Three strictly correlated electrons in a dot of 12 squares

In the continuous plane, the density ρ is constant on unit squares, listed with their lowest corners: A (0,0) 0.15, B (1,0) 0.45, C (2,0) 0.3, D (0,1) 0.1, E (1,1) 0.3, F (2,1) 0.4, G (3,1) 0.15, H (0,2) 0.2, J (1,2) 0.15, K (2,2) 0.4, L (1,3) 0.1, M (2,3) 0.3. Pairs at distance d repel with w = 1/d. V is the least mean repulsion of any plan, a joint distribution of the 3 positions with density ρ.

Bounds on V are rounded outwards (lower ones down, upper ones up). Gaps come from the printed numbers.

With ∫rρ = (5.75, 5.15) and ∫r²ρ = 25.40, the mean d² of a pair is at most (25.40 − 59.59/3) ≈ 5.54, which would need a fixed centre of mass. As w is falling and convex in d², V ≥ 1.274.

A plan on cell centres becomes a continuous one, with the same distances, when all particles slide together across their cells. This one gives V ≤ 1.520:
probability | cells | d² | repulsion, rounded
0.15 | AFM | 5, 13, 4 | 0.4472 + 0.2774 + 0.5000 = 1.2246
0.05 | BFH | 2, 5, 5 | 0.7071 + 0.4472 + 0.4472 = 1.6015
0.1 | BFL | 2, 9, 5 | 0.7071 + 0.3333 + 0.4472 = 1.4876
0.15 | BGJ | 5, 4, 5 | 0.4472 + 0.5000 + 0.4472 = 1.3944
0.15 | BHK | 5, 5, 4 | 0.4472 + 0.4472 + 0.5000 = 1.3944
0.25 | CEK | 2, 4, 2 | 0.7071 + 0.5000 + 0.7071 = 1.9142
0.05 | CEM | 2, 9, 5 | 0.7071 + 0.3333 + 0.4472 = 1.4876
0.1 | DFM | 4, 8, 4 | 0.5000 + 0.3536 + 0.5000 = 1.3536

For a lower bound, take any plan and round each coordinate up or down at random, independently and without bias, to a mesh of spacing h. That adds a variance of h²/6 on average, so if w″ ≤ κ the repulsion rises by at most κh²/6 for each pair and axis, or κh² in all. Lowering 1/d to (3c² − d²)/(2c³) for d < c makes κ = 2/c³. Whatever the plan, each cell's weight goes equally to its corners, giving node occupations m. So for any potential u on the nodes, the rounded plan costs at least the mesh bound, Σmu + min(repulsion − Σu), minimized over all their configurations. For h = 1 and c = 2.3, with an optimal u rounded:
y = 0, x = 0, 1, 2, 3: m = 0.0375, 0.15, 0.1875, 0.075; u = 0, 0.186, 0.262, 0.186
y = 1, x = 0, 1, 2, 3, 4: m = 0.0625, 0.25, 0.3625, 0.2125, 0.0375; u = 0.151, 0.399, 0.485, 0.373, 0.125
y = 2, x = 0, 1, 2, 3, 4: m = 0.075, 0.1875, 0.3125, 0.2375, 0.0375; u = 0.202, 0.426, 0.56, 0.424, 0.176
y = 3, x = 0, 1, 2, 3: m = 0.05, 0.1125, 0.2375, 0.175; u = 0.092, 0.284, 0.371, 0.282
y = 4, x = 1, 2, 3: m = 0.025, 0.1, 0.075; u = 0.072, 0.11, 0.075
Rounded down, Σmu is 1.0296 and the minimum is 0.2381, with particles at (1, 1), (3, 1) and (2, 3).

Finer meshes, with upper bounds from sliding plans across cells of side h (the best of which stands for V in gap/V), give
h | nodes | c | mesh bound | κh², rounded up | V ≥ | V ≤ | gap/V | time
1 | 21 | 2.3 | 1.267 | 0.165 | 1.102 | 1.520 | 30% | 0.03 s
1/2 | 65 | 2 | 1.349 | 0.063 | 1.286 | 1.435 | 11% | 0.08 s
1/3 | 133 | 1.9 | 1.370 | 0.033 | 1.337 | 1.420 | 5.9% | 0.3 s
1/4 | 225 | 1.8 | 1.385 | 0.022 | 1.363 | 1.416 | 3.8% | 2 s
1/6 | 481 | 1.8 | 1.387 | 0.010 | 1.377 | 1.412 | 2.5% | 16 s

Averages over the finest plan (uncertified):
one electron in | the others' centre | nearest neighbour
A, around (0.5, 0.5) | (2.3, 2.1) | 2.0
B, around (1.5, 0.5) | (2.1, 2.4) | 1.8
C, around (2.5, 0.5) | (1.8, 2.2) | 1.8
D, around (0.5, 1.5) | (2.4, 1.7) | 2.0
E, around (1.5, 1.5) | (2.4, 1.9) | 1.8
F, around (2.5, 1.5) | (1.5, 1.9) | 1.8
G, around (3.5, 1.5) | (1.6, 1.7) | 2.0
H, around (0.5, 2.5) | (2.3, 1.4) | 2.1
J, around (1.5, 2.5) | (2.3, 1.0) | 1.8
K, around (2.5, 2.5) | (1.4, 1.2) | 1.8
L, around (1.5, 3.5) | (2.1, 1.2) | 2.2
M, around (2.5, 3.5) | (1.8, 1.0) | 2.1